6 repelling beads joined by 11 springs

Classical beads a to f move in three dimensions. Each of the springs ab, ac, ad, bc, bd, be, bf, cd, ce, cf, de has the energy r²/2, and each of the 15 pairs of beads adds 1/r, r being their distance. Springs can cross. Enclose the lowest energy E₀.

Bounds are rounded outwards (lower ones down, upper ones up), the best c down, and energies in other dimensions up. Gaps come from the printed bounds.

For any w > 0, 1/r ≥ m(w) − wr²/2 with m = (3/2)w^(1/3), and equality at w = 1/r³. Giving each pair a weight w leaves Σ m(w) plus a quadratic form in the positions, with the matrix Ω = L − L(w), where L is the springs' graph Laplacian and L(w) that of the weights. So Ω ⪰ 0 proves E₀ ≥ Σ m(w).

Equal weights. The degrees are 3, 5, 5, 4, 3, 2, and det(λ − L) = λ(λ − 2)(λ − 3)(λ − 5)(λ − 6)². Its lowest nonzero root, 2, must cover the eigenvalue 6w of L(w), so w = 0.3333 (rounded down) and E₀ ≥ 15.60.

Paths. There are 11, 4 pairs at graph distances D = 1, 2. Try w = c/D³. By Cauchy–Schwarz a pair's r² is at most D times the sum of r² along a shortest path, so it loads each spring there by c/D², shared equally among such paths. The loads, divided by c, are
bf cf: 1 + (3/2)/4 = 1.375
ab ac be ce: 1 + (5/6)/4 = 1.2083
bd cd: 1 + (1/2)/4 = 1.125
ad de: 1 + (1/3)/4 = 1.0833
bc: 1
Loads up to 1 keep Ω ⪰ 0, so c ≈ 0.7273. The unrounded c gives m ≈ 1.3489, 0.6745 and E₀ ≥ 17.53. Testing Ω directly allows c = 0.8, for 18.10.

Free weights. E is convex in the Gram matrix of the beads, so its minimum in 5 dimensions is easy to find, and its unrounded distances give the best w, here rounded down.
pairs | D | r | w | m
ab ac be ce | 1 | 1.108 | 0.734 | 1.3531
ad de | 1 | 0.998 | 1 | 1.5000
bc | 1 | 0.872 | 1.51 | 1.7209
bd cd | 1 | 1.048 | 0.87 | 1.4320
bf cf | 1 | 1.161 | 0.639 | 1.2920
ae | 2 | 1.778 | 0.177 | 0.8422
af ef | 2 | 1.808 | 0.169 | 0.8293
df | 2 | 2.028 | 0.119 | 0.7378
Ω has the diagonal 0.186, 0.513, 0.513, 0.141, 0.186, 0.265, and exact elimination finds only the positive pivots 0.186, 0.133, 0.006, 0.01, 0.003. So E₀ ≥ 18.819. Weights of 14 digits (<0.01 s) give 18.831738, and with the best of 150 descents in 3D,
18.831738 ≤ E₀ ≤ 18.831739.

Relative to the upper bound, the gap is 17% with equal weights, 6.9% with paths, 3.9% with the best c and under 0.0001% with free weights. The relaxed optimum spans 3 dimensions (numerically), with Σx² = 2.43, 1.58, 0.380 along its principal axes. The best energies found in 1D (22.6334) and in 2D (19.2681) obey the same bound.